Sturmian bounds for Li₂H₃⁸⁺ as a piece of the face-centred cubic lattice

Nuclei 1–5, of charges 1, 1, 3, 3, 1, are fixed at (0,0,0), (0,1,1), (1,1,0), (1,1,2) and (2,2,2), in units of 0.8/√2. An electron in ℝ³, at distances r₁, …, r₅ from them, has H = −½Δ − 1/r₁ − 1/r₂ − 3/r₃ − 3/r₄ − 1/r₅ in atomic units. We enclose its ground energy E.

Bounds are rounded outwards (lower ones down, upper ones up), and the ratios Mv/v up for E's lower bound and down for its upper one. Gaps and percentages of −E come from the printed bounds.

The point group is C₁, and no two sites are equivalent. The table gives the distances Rᵢⱼ, the potential of the other charges Zⱼ, and ⟨H⟩ (rounded up) in each nucleus's own 1s orbital. Distances, overlaps and matrices are shown rounded, but used unrounded.
site | to 1 | to 2 | to 3 | to 4 | to 5 | Σ Zⱼ/Rᵢⱼ | 1s energy
1 | 0 | 0.8 | 0.8 | 1.39 | 1.96 | 7.68 | −6.00
2 | 0.8 | 0 | 0.8 | 0.8 | 1.39 | 9.47 | −6.68
3 | 0.8 | 0.8 | 0 | 1.13 | 1.39 | 5.87 | −10.2
4 | 1.39 | 0.8 | 1.13 | 0 | 0.8 | 5.87 | −10.2
5 | 1.96 | 1.39 | 1.39 | 0.8 | 0 | 7.15 | −5.82
Site 3 gives E ≤ −10.2, and merging all 9 units of charge gives E ≥ −40.5.

In the inner product of −½Δ + k²/2, k/rᵢ = Σₙ Pᵢₙ/n, where Pᵢₙ projects on the n² Sturmians of shell n about site i (hydrogen orbitals, all with exponent k). So H ≥ −k²/2 exactly when K = Σ ZᵢPᵢₙ/n is at most k (Birman–Schwinger). Past shell N, replacing 1/n by 1/(N+1) raises K and gives a lower bound on E, while replacing it by 0 gives an upper bound. As Σₙ Pᵢₙ = 1, either leaves a finite matrix.

For N = 1, K ≤ 4.5 + ½Σ ZᵢPᵢ₁, and that sum's nonzero eigenvalues are those of Mᵢⱼ = S(Rᵢⱼ)Zⱼ, with the overlap S(R) = (1+kR)e^(−kR). For a positive v, the top one lies between the least and greatest (Mv)ᵢ/vᵢ (Collatz–Wielandt). At k = 6.1, S(0.8) = 0.045, S(1.13) = 0.0080, S(1.39) = 0.0020 and the rest are under 0.0005. Here are M and a v:
M | 1 | 2 | 3 | 4 | 5 | v | Mv/v
1 | 1 | 0.045 | 0.134 | 0.006 | <0.001 | 1 | 1.185
2 | 0.045 | 1 | 0.134 | 0.134 | 0.002 | 1 | 1.315
3 | 0.045 | 0.045 | 3 | 0.024 | 0.002 | 1 | 3.116
4 | 0.002 | 0.045 | 0.024 | 3 | 0.045 | 1 | 3.116
5 | <0.001 | 0.002 | 0.006 | 0.134 | 1 | 1 | 1.143
So K ≤ 4.5 + 3.116/2 ≤ 6.1, and E ≥ −18.605.
For the upper bound, K ≥ Σ ZᵢPᵢ₁. At k = 3.5, S(0.8) = 0.231, S(1.13) = 0.095, S(1.39) = 0.046 and S(1.96) = 0.0083. Here are M and a v:
M | 1 | 2 | 3 | 4 | 5 | v | Mv/v
1 | 1 | 0.231 | 0.693 | 0.137 | 0.008 | 3 | 3.885
2 | 0.231 | 1 | 0.693 | 0.693 | 0.046 | 5 | 3.661
3 | 0.231 | 0.231 | 3 | 0.284 | 0.046 | 9 | 3.504
4 | 0.046 | 0.231 | 0.284 | 3 | 0.231 | 9 | 3.504
5 | 0.008 | 0.046 | 0.137 | 0.693 | 1 | 3 | 3.576
So K reaches 3.504 ≥ 3.5, and E ≤ −6.125.

More shells, with k tuned, give these bounds in interval arithmetic.
N | functions | tail 9/(N+1) | lower | upper | gap/(−E) | time
1 | 5 | 9/2 | −18.2 | −6.1 | 109% | 60 ms
2 | 25 | 3 | −13.2 | −8.2 | 45% | 50 ms
3 | 70 | 9/4 | −11.8 | −10.0 | 16% | 60 ms
4 | 150 | 9/5 | −11.45 | −10.72 | 6.6% | 0.1 s
6 | 455 | 9/7 | −11.27 | −11.03 | 2.2% | 0.4 s
8 | 1020 | 1 | −11.22 | −11.10 | 1.1% | 1.7 s
10 | 1925 | 9/11 | −11.198 | −11.136 | 0.56% | 8.8 s
From N = 6 to 10 the gap falls like N^−2.6. The upper bound passes site 3's −10.2 by N = 4. An uncertified Ritz calculation in 269 Gaussians gives −11.174.

A cut only misprices the weight beyond it. Here, uncertified, are the N = 10 trial state's weights ⟨Pᵢₙ⟩ in percent, the Gaussians' ⟨1/rᵢ⟩ = −∂E/∂Zᵢ, and the same derivative of the N = 2 lower bound.
site | n=1 | 2 | 3 | 4 | 5 | n>5 | ⟨1/rᵢ⟩ | at N=2
1 | 3.9 | 19.2 | 34.1 | 21.3 | 8.1 | 13.4 | 1.07 | 1.61
2 | 15.3 | 38.3 | 29.4 | 7.2 | 4.0 | 5.8 | 1.52 | 1.76
3 | 40.3 | 21.8 | 17.1 | 10.9 | 3.9 | 6.0 | 1.98 | 3.07
4 | 38.1 | 21.0 | 17.9 | 12.4 | 4.2 | 6.4 | 1.92 | 2.99
5 | 2.4 | 14.3 | 31.3 | 26.0 | 11.4 | 14.6 | 0.980 | 1.59
So ⟨−½Δ⟩ ≈ −11.17 + 1.07 + 1.52 + 3×1.98 + 3×1.92 + 0.980 ≈ 4.1. Cutting only some sites from 6 shells to 2 drops the lower bound from −11.27 to −11.83 for {4} (5.0% of −E), −11.80 for {3} (4.8%), −11.52 for {5} (2.2%), −11.49 for {1} (2.0%) and −11.37 for {2} (0.90%).

Changing the charge of {5}, at N = 6:
charge | E
0.25 | [−10.55, −10.34]
0.5 | [−10.78, −10.56]
0.75 | [−11.02, −10.79]
1 | [−11.27, −11.03]
1.25 | [−11.52, −11.27]
1.5 | [−11.78, −11.52]
E is concave in it, with slope −⟨1/r₅⟩. So the chords from 1 to 0.25 and 1.5 prove 0.64 ≤ ⟨1/r₅⟩ ≤ 1.50.